Ground-state bootstrap of four capacitively coupled Josephson junctions

Superconducting islands 1, 2, 3 and 4 and the ground, 0, are joined by the junctions 1–0, 1–3 (area 0.75), 2–3 and 3–4. A junction of the default area, 1, has capacitance C and Josephson energy 15, in units of e²/2C. A further capacitance C joins each of 1–0, 2–0, 3–0 and 4–0. H = 4nᵀc⁻¹n + V, where c is the capacitance matrix in units of C, nⱼ = −i ∂/∂φⱼ counts Cooper pairs, with no cut-off, and
  V = −15 cos φ₁ − 11.25 cos(φ₁ − φ₃) − 15 cos(φ₂ − φ₃) − 15 cos(φ₃ − φ₄).
Bound the ground energy E₀ on both sides.

Bounds, including derived ones, are rounded outwards (lower ones down, upper ones up). Gaps and growth factors come from the printed numbers.

Here c = [2.75, 0, −0.75, 0; 0, 2, −1, 0; −0.75, −1, 3.75, −1; 0, 0, −1, 2], so the charging energy is (44n₁² + 12n₁n₂ + 24n₁n₃ + 12n₁n₄ + 67n₂² + 44n₂n₃ + 22n₂n₄ + 44n₃² + 44n₃n₄ + 67n₄²)/28. The ground state is invariant under (φ₁, φ₂, φ₃, φ₄) → (−φ₁, −φ₂, −φ₃, −φ₄) and (φ₂, φ₄) → (φ₄, φ₂). For an angle θ, write i[H, θ] = 2κm with [θ, m] = i, and V′ = i[m, V]. The stationarity of m sin tθ is the recursion 2κt⟨m cos tθ m⟩ = ⟨V′ sin tθ⟩ − ½κt³⟨cos tθ⟩. For instance, at t = 1:
  θ = φ₁: κ = 11/7, m = (22n₁ + 3n₂ + 6n₃ + 3n₄)/22, V′ = (330 sin φ₁ + 180 sin(φ₁ − φ₃) − 45 sin(φ₂ − φ₃) + 45 sin(φ₃ − φ₄))/22
    ⟨m cos θ m⟩ = (2310 − 242⟨cos φ₁⟩ + 1260⟨cos φ₃⟩ − 2310⟨cos 2φ₁⟩ − 1260⟨cos(2φ₁ − φ₃)⟩ + 315⟨cos(φ₁ + φ₂ − φ₃)⟩ − 315⟨cos(φ₁ + φ₃ − φ₄)⟩ + 315⟨cos(φ₁ − φ₃ + φ₄)⟩ − 315⟨cos(φ₁ − φ₂ + φ₃)⟩)/968
  θ = φ₁ − φ₃: κ = 16/7, m = 0.5n₁ − 0.25n₂ − 0.5n₃ − 0.25n₄, V′ = 7.5 sin φ₁ + 11.25 sin(φ₁ − φ₃) + 3.75 sin(φ₂ − φ₃) − 3.75 sin(φ₃ − φ₄)
    ⟨m cos θ m⟩ = (315 + 210⟨cos φ₃⟩ + 105⟨cos(φ₁ − φ₄)⟩ − 64⟨cos(φ₁ − φ₃)⟩ + 105⟨cos(φ₁ − φ₂)⟩ − 210⟨cos(2φ₁ − φ₃)⟩ − 315⟨cos(2φ₁ − 2φ₃)⟩ − 105⟨cos(φ₁ + φ₂ − 2φ₃)⟩ − 105⟨cos(φ₁ − 2φ₃ + φ₄)⟩)/256

For a real periodic F, H is the local energy ε = (H exp F)/exp F plus a positive form in the operators ∂ⱼ − ∂ⱼF. Take
  F = 1.8 cos φ₁ + cos(φ₁ − φ₃) + 1.5 cos(φ₂ − φ₃) + 1.5 cos(φ₃ − φ₄)
  ∂₁F = −1.8 sin φ₁ − sin(φ₁ − φ₃)
  ∂₂F = −1.5 sin(φ₂ − φ₃)
  ∂₃F = sin(φ₁ − φ₃) + 1.5 sin(φ₂ − φ₃) − 1.5 sin(φ₃ − φ₄)
  ∂₄F = 1.5 sin(φ₃ − φ₄)
  ε = (−50806 − 68160 cos φ₁ − 11520 cos φ₃ + 14256 cos 2φ₁ − 4800 cos(φ₁ − φ₄) − 50200 cos(φ₁ − φ₃) − 4800 cos(φ₁ − φ₂) − 4950 cos(φ₂ − φ₄) − 63900 cos(φ₂ − φ₃) − 63900 cos(φ₃ − φ₄) + 11520 cos(2φ₁ − φ₃) − 3240 cos(φ₁ + φ₂ − φ₃) + 3240 cos(φ₁ + φ₃ − φ₄) − 3240 cos(φ₁ − φ₃ + φ₄) + 3240 cos(φ₁ − φ₂ + φ₃) + 6400 cos(2φ₁ − 2φ₃) + 4800 cos(φ₁ + φ₂ − 2φ₃) + 4800 cos(φ₁ − 2φ₃ + φ₄) + 15075 cos(2φ₂ − 2φ₃) + 4950 cos(φ₂ − 2φ₃ + φ₄) + 15075 cos(2φ₃ − 2φ₄))/5600
A sum of squares proves ε ≥ −44.5, so E₀ ≥ −44.5.

At level L, an operator O combines products of up to L of V's exponentials, and of up to L − 1 with one nⱼ. Every state has ⟨O†O⟩ ≥ 0, and the ground state is stationary and has ⟨O†[H, O]⟩ ≥ 0 too. The least and greatest ⟨H⟩ that they allow bound E₀, by exactly checked semidefinite duals. The gap is from the lower bound to the best trial energy, relative to the zero-point energy, E₀ − min V ≈ 14.3.

L | operators | lower, from ⟨O†O⟩ alone | lower | upper | gap | seconds
1 | 13 | −42.85 | −42.73 | none | 0.058 | 0.1
2 | 77 | −41.935 | −41.9118 | −39.2 | 5.2×10⁻⁴ | 9

Trial states give E₀ ≤ −38.4 (a product state) and E₀ ≤ −41.9044 (all |nⱼ| ≤ 9). With constraints left out at level 2:

restriction | lower | distance from the best trial energy grows by
no exponential multiplies an nⱼ | −42.04 | ×18
no product of two exponentials | −41.958 | ×7.2
no new operator uses φ₁ | −42.03 | ×17
no new operator uses φ₁ − φ₃ | −42.06 | ×21
no new operator uses φ₂ − φ₃ or φ₃ − φ₄ | −42.37 | ×63

The constraints bound other means too. The last two columns are uncertified.

mean of | certified at level 2, with ⟨H⟩ ≤ the trial energy | an optimum of ⟨O†O⟩ ≥ 0 at level 1 | product state
cos φ₁ | [0.89252, 0.89339] | 0.89 | 0.91
cos(φ₁ − φ₃) | [0.8520, 0.8538] | 0.85 | 0.84
cos(φ₂ − φ₃) | [0.85998, 0.86071] | 0.86 | 0.79
n₁² | [1.3957, 1.3998] | 1.23 | 1.36
n₁n₂ | [−0.0154, −0.0123] | −0.010 | 0 within 10⁻⁴
n₄² | [0.8630, 0.8685] | 0.75 | 0.79

O = −sin φ₁ + 0.9 sin(φ₁ − φ₃) − 0.3 sin(φ₂ − φ₃) + 0.3 sin(φ₃ − φ₄) has zero mean, ⟨O[H, O]⟩ ≤ 0.867 and ⟨O²⟩ ≥ 0.225, so E₁ − E₀ ≤ 3.854 (diagonalization gives 3.379). The harmonic approximation min V + ½Σω, with min V ≈ −56.25 and ω ≈ 3.63, 7.75, 8.61, 9.73, gives −41.39, which is provably too high.